Three spin-½ fermions in a triple well, in one dimension

Three spin-½ fermions (ħ = m = 1) move in the continuum on the whole line, in the potential v(x) = −6 exp(−(x + 2)²/0.5625) − 6 exp(−x²/0.5625) − 6.5 exp(−(x − 2)²/0.5625). They have the softened dipolar repulsion w(r) = 2/(r² + 0.5625)^(3/2). E is the lowest doublet, and E′ the lowest quartet.

Bounds, including those on v and orbital energies, are rounded outwards (lower ones down, upper ones up). Gaps come from the printed numbers.

Cutting the line at ±6 with Neumann conditions can only lower E, and v ≥ −0.001 outside. With one, two or three particles out there, their repulsion dropped and the rest bounded as below, the energy is at least −8.622 − 0.001 = −8.623, −4.526 − 2 × 0.001 = −4.528 or −3 × 0.001 = −0.003. So a lower bound for |x| < 6 holds on the whole line, up to −8.623.

Inside the cuts, orbitals 1 to 4 have energies of at least −4.526, −4.214, −3.956, −1.675. Dropping w gives E ≥ −2 × 4.526 − 4.214 = −13.266.

A preliminary trial state gives E ≤ −12.07. Bazley's inequality w ≥ P[P(w + c)⁻¹P]⁻¹P − c holds for any projection P and shift c > 0. If P keeps the orbital products with energy under the cutoff −12.07 + 3c, all others stay at or above −12.07, and a finite matrix gives the bound. Projected singly, the pairs in the orbitals (1,1,2), even or odd under exchange, would trade means for harmonic means:
pair | number | ⟨w⟩ | 1/⟨1/(w + 0.5)⟩ − 0.5
(1,1) even | 1 | 2.572 | 1.383
(1,2) odd | 1.5 | 0.550 − 0.364 ≈ 0.186 | 0.130
(1,2) even | 0.5 | 0.550 + 0.364 ≈ 0.914 | 0.269
First order is about −13.266 + 2.572 + 1.5 × 0.186 + 0.5 × 0.914 ≈ −9.958. The cutoff −10.57 keeps nine doublets and gives −12.183. The best trial state's main configurations in the first eight orbitals have these uncertified weights.
orbitals | energy | in that matrix's lowest state | in the best trial state
(1,2,2) | −4.526 − 2 × 4.214 = −12.954 | 0.3181 | 0.3320
(1,3,3) | −4.526 − 2 × 3.956 = −12.438 | 0.2208 | 0.2212
(1,1,2) | −2 × 4.526 − 4.214 = −13.266 | 0.1200 | 0.1205
(1,2,3) | −4.526 − 4.214 − 3.956 = −12.696 | 0.1250 | 0.1027
(1,1,3) | −2 × 4.526 − 3.956 = −13.008 | 0.0994 | 0.0985
(2,2,3) | −2 × 4.214 − 3.956 = −12.384 | 0.0647 | 0.0605
(2,3,3) | −4.214 − 2 × 3.956 = −12.126 | 0.0518 | 0.0491
all others | – | 0.0002 | 0.0155

Rayleigh–Ritz with walls at ±6 gives upper bounds, and gaps are relative to w's effect, 1.19.
c | cutoff | Neumann states | lower | upper | gap | time
0.5 | −10.57 | 9 | −12.19 | −12.00 | 16% | 60 ms
1 | −9.07 | 26 | −12.095 | −12.062 | 2.8% | 70 ms
2 | −6.07 | 102 | −12.0787 | −12.0740 | 0.39% | 0.14 s
3 | −3.07 | 264 | −12.0765 | −12.0753 | 0.10% | 0.22 s
5 | 2.93 | 877 | −12.07589 | −12.07572 | 0.014% | 1.0 s
So −12.07589 ≤ E ≤ −12.07572. Removing particles in turn (the least spin is lowest, by Lieb–Mattis) leaves two particles in [−8.62131, −8.62129], costing 3.45441 to 3.45460, then one particle in [−4.52533, −4.52532], costing 4.09596 to 4.09599.

The same method encloses the other state.
state | bound without w (inside the cuts) | main orbitals and weight | lower | upper | minus E
lowest quartet | −12.696 | (1,2,3), 99% | −12.047628 | −12.047610 | [0.028092, 0.028280]

Other repulsions give:
w | E | E′ − E
0.2/(r² + 0.5625)^(3/2) | [−12.9635, −12.9623] | [0.33685, 0.33808]
0.5/(r² + 0.5625)^(3/2) | [−12.6798, −12.6781] | [0.15371, 0.15552]
1/(r² + 0.5625)^(3/2) | [−12.4329, −12.4317] | [0.07102, 0.07245]
3/(r² + 0.5625)^(3/2) | [−11.7654, −11.7638] | [0.01320, 0.01515]